Ising model on the checkerboard lattice, with J₁, J₂, J₃ and Y

The infinite checkerboard lattice consists of the integer points (x, y) with x + y odd, with metric R² = x² + y². Only symmetries that also keep the grid of points with x and y both even count. Each site has a spin σ = ±1, and H = Σ J σᵢσⱼ + Σ Y σᵢσⱼσₖσₗ, counting each pair once, with couplings labelled by symmetry class. Y acts on every image of the square (1,0), (0,1), (2,1), (1,2) (1/2 per site).

class | R² | example | pairs per site
1 | 2 | (1,0) to (0,1) | 2
2 | 4 | (−1,0) to (1,0) | 1
3 | 8 | (−1,0) to (1,2) | 2

Bound the ground-state energy per site, E₀, for (J₁, J₂, J₃, Y) = (−10, 1, 5, 1), (4, 2, 2, 1), (4, 2, 1, 1), (−4, 1, 1, −1) and (3, −1, 1, 1).

With spatial averages C = ⟨σᵢσⱼ⟩ and U = ⟨σᵢσⱼσₖσₗ⟩, the energy per site is E = 2J₁C₁ + J₂C₂ + 2J₃C₃ + (1/2)YU. An inequality that holds in every state of a small cluster can be averaged over all the cluster's symmetry images. That makes it a linear constraint on these moments in any configuration, periodic or not. Below, a, b, c, … are the values on a cluster's sites, in order, and brackets give the classes of their pairs. Each step adds a constraint that the last optimum violates, and minimizes E again. The steps were picked from a wider search, with the final certificate known.

For (−10, 1, 5, 1), E = −20C₁ + C₂ + 10C₃ + (1/2)U. Term by term, E ≥ −63/2 at the moments (C₁, C₂, C₃, U) = (1, −1, −1, −1).
On the straight row a (0,−1), b (1,0), c (2,1) [ab, bc in class 1; ac in 3], ⟨(a−b+c)²⟩ = 3 − 4C₁ + 2C₃ ≥ 1, as the sum is odd, so L₁ = 1 − 2C₁ + C₃ ≥ 0. It was −2 at the last optimum; now linear programming gives E ≥ −23/2 at (1, −1, 1, −1).
On the right triangle a (−1,0), b (1,0), c (0,1) [ac, bc in 1; ab in 2], (a+b−c)² ≥ 1 gives L₂ = 1 − 2C₁ + C₂ ≥ 0. It was −2, but (0, −1, −1, −1) still reaches −23/2.
On a (−1,0), b (1,0), c (0,1), d (2,1), e (1,2), add these lines, whose means follow the arrows:
  2ab → 2C₂
  2ae → 2C₃
  be − cd → 0, in a further class 2′, with R² = 4
  bcde → U
Over 2⁵ states the least sum is −3, so L₃ = 3 + 2C₂ + 2C₃ + U ≥ 0. It was −2; now E ≥ −11 at (1/4, −1/2, −1/2, −1).
On the square a (1,0), b (0,1), c (2,1), d (1,2), add:
  −(ab + ac + bd + cd) → −4C₁
  2abcd → 2U
Over 2⁴ states the least sum is −2, so L₄ = 1 − 2C₁ + U ≥ 0. It was −1/2; now E ≥ −109/10 at (1/5, −3/5, −3/5, −3/5).
On a (0,−1), b (−1,0), c (1,0), d (0,1), e (2,1), f (1,2), add:
  −(ab + ac + bd + cd) → −4C₁
  ad + bc → 2C₂
  ae + bf → 2C₃
  cdef → U
Over 2⁶ states the least sum is −3, so L₅ = 3 − 4C₁ + 2C₂ + 2C₃ + U ≥ 0. It was −4/5; now E ≥ −21/2 at (1/3, −1/3, −1/3, −1/3).
The certificate is E + 21/2 = 9L₁ + (1/2)L₅, in which no term is negative. From above, a search of periodic cells suggests σ = −1 only where y ≡ 0, 1 mod 4 (4-site cell). Per cell 4 of 8, 2 of 4 and 8 of 8 pairs are antiparallel, and the moments are (0, 0, −1, −1), so E₀ = −21/2.
Relative to the ordering energy (a uniformly random configuration’s energy minus this one’s), 21/2, the gap went 200%, 9.5%, 9.5%, 4.8%, 3.8%, 0, and dropping one constraint reopens it to 171% (L₁) or 3.8% (L₅). The simpler choice of σ = +1 everywhere has moments (1, 1, 1, 1), so the certificate's nonzero term is L₅ = 4, and it lies (1/2)·4 = 2 above the lower bound.

For (4, 2, 2, 1), E = 8C₁ + 2C₂ + 4C₃ + (1/2)U. With L₁ to L₅, E ≥ −27/2 at (−1, −1, −1, 1).
On the sites of L₁, (a+b+c)² ≥ 1 gives L₆ = 1 + 2C₁ + C₃ ≥ 0. It was −2; now E ≥ −13/2 at (−1, −1, 1, −1).
On the sites of L₂, (a+b+c)² ≥ 1 gives L₇ = 1 + 2C₁ + C₂ ≥ 0. It was −2; now E ≥ −11/2 at (−1/4, −1/2, −1/2, −1).
The certificate is E + 11/2 = (1/2)L₃ + 3L₆ + L₇. Take σ = −1 only at (1,0), (0,1), (2,1), (1,2), with periods (4,0), (0,4) (8-site 2×2 cell). Per cell 8 of 16, 8 of 8 and 16 of 16 pairs are antiparallel, and the moments are (0, −1, −1, 1), so E₀ = −11/2.
Relative to the ordering energy, 11/2, the gap went 145%, 18%, 0, and dropping one constraint reopens it to 6.1% (L₃), 91% (L₆) or 18% (L₇). The simpler choice of σ = −1 only where y ≡ 0, 1 mod 4 (4-site cell) has moments (0, 0, −1, −1), so the certificate's nonzero term is L₇ = 1, and it lies 1 above the lower bound.

For (4, 2, 1, 1), E = 8C₁ + 2C₂ + 2C₃ + (1/2)U. With L₁ to L₇, E ≥ −9/2 at (−1, 1, 1, −1).
On the sites of L₄, add:
  ab + ac + bd + cd → 4C₁
  2abcd → 2U
Over 2⁴ states the least sum is −2, so L₈ = 1 + 2C₁ + U ≥ 0. It was −2; now E ≥ −43/10 at (−1/5, −3/5, −3/5, −3/5).
On the sites of L₅, add:
  ab + ac + bd + cd → 4C₁
  ad + bc → 2C₂
  ae + bf → 2C₃
  cdef → U
Over 2⁶ states the least sum is −3, so L₉ = 3 + 4C₁ + 2C₂ + 2C₃ + U ≥ 0. It was −4/5; now E ≥ −25/6 at (−1/3, −1/3, −1/3, −1/3).
On a (0,−1), b (2,−1), c (−1,0), d (1,0), e (0,1), f (2,1), g (1,2), add:
  5(ad + de) + 4(ac + bd) + 3ce + 2df + fg → 24C₁
  3(ae + cd) + 2bf → 8C₂
  3(af + cg) + 2be → 8C₃
  2ab − 2dg → 0, in class 2′
  ag + cf − 2bg → 0, in a further class 4, with R² = 10
  3defg → 3U
Over 2⁷ states the least sum is −13, so L₁₀ = 13 + 24C₁ + 8C₂ + 8C₃ + 3U ≥ 0. It was −4/3; now E ≥ −57/14 at (−3/7, −1/7, −1/7, −1/7).
On a (−2,−1), b (0,−1), c (2,−1), d (−1,0), e (1,0), f (−2,1), g (0,1), k (2,1), l (−1,2), m (1,2), add:
  5(bd + be) + 3(ad + ce + df + dg + eg + ek) + 2(gl + gm) → 32C₁
  3de + 2bg + af + ck + lm → 8C₂
  3(bf + bk) + ag + cg + dm + el → 10C₃
  ab + bc − (dl + em) → 0, in class 2′
  2(dk + ef) − (al + cm + fm + kl) → 0, in class 4
  fk − ac → 0, in a further class 5′, with R² = 16
  dfgl + egkm → 2U
Over 2¹⁰ states the least sum is −16, so L₁₁ = 8 + 16C₁ + 4C₂ + 5C₃ + U ≥ 0. It was −2/7; now E ≥ −4 at (−1/2, 0, 0, 0).
The certificate is E + 4 = (3/4)L₆ + L₇ + (1/4)L₈ + (1/4)L₁₁. Take σ = −1 only at (1,−2), (1,0), (−2,1), (0,1), (2,1), (0,3), (2,3), (0,5), with periods (4,4), (4,−4) (16-site 2√2×2√2 cell). Per cell 24 of 32, 8 of 16 and 16 of 32 pairs are antiparallel, which matches the optimum, so E₀ = −4.
Relative to the ordering energy, 4, the gap went 13%, 7.5%, 4.2%, 1.8%, 0, and dropping one constraint reopens it to 7.5% (L₆), 13% (L₇), 13% (L₈) or 1.8% (L₁₁). For general couplings the multipliers are (10J₁ − 10J₂ − 12J₃ − 5Y)/4 on L₆, 2J₁ − J₂ − 4J₃ − Y on L₇, (2J₁ − 2J₂ − 4J₃ + Y)/4 on L₈ and (2J₂ + 4J₃ + Y − 2J₁)/4 on L₁₁. Varying J₃ alone, the proof holds for 3/4 ≤ J₃ ≤ 5/4. Below 3/4 the structure is beaten by σ = −1 only where x ≡ 0 mod 2 (2-site cell), with moments (−1, 1, 1, 1). Above 5/4 it is beaten by σ = −1 only at (1,0), (0,1), (2,1), (1,2), with periods (4,0), (0,4) (8-site 2×2 cell), with moments (0, −1, −1, 1).

For (−4, 1, 1, −1), E = −8C₁ + C₂ + 2C₃ − (1/2)U. With L₁ to L₁₁, E ≥ −11/2 at (1, 1, 1, 1).
The certificate is E + 11/2 = 2L₁ + L₂ + 2(1 − C₁) + (1/2)(1 − U). Take σ = +1 everywhere. Per cell 0 of 4, 0 of 2 and 0 of 4 pairs are antiparallel, which matches the optimum, so E₀ = −11/2.
Relative to the ordering energy, 11/2, dropping one constraint reopens the gap to 73% (L₁) or 36% (L₂). As C₃ = 1 + L₁ − 2(1 − C₁), and C₃ ≤ 1 always, any configuration within ε of E₀ has 1 − ε ≤ C₃ ≤ 1.

For (3, −1, 1, 1), E = 6C₁ − C₂ + 2C₃ + (1/2)U. With L₁ to L₁₁, E ≥ −9/2 at (−1, 1, 1, 1).
The certificate is E + 9/2 = 2L₆ + (1/2)L₈ + (1 + C₁) + (1 − C₂). Take σ = −1 only where x ≡ 0 mod 2 (2-site cell). Per cell 4 of 4, 0 of 2 and 0 of 4 pairs are antiparallel, which matches the optimum, so E₀ = −9/2.
Relative to the ordering energy, 9/2, dropping one constraint reopens the gap to 25% (L₆) or 22% (L₈). For general couplings the multipliers are 2J₃ on L₆, Y/2 on L₈, 2J₁ − 4J₃ − Y on (1 + C₁) and −J₂ on (1 − C₂). Varying J₂ alone, the proof holds for J₂ ≤ 0.

The searches whose results were kept took 0.9 s.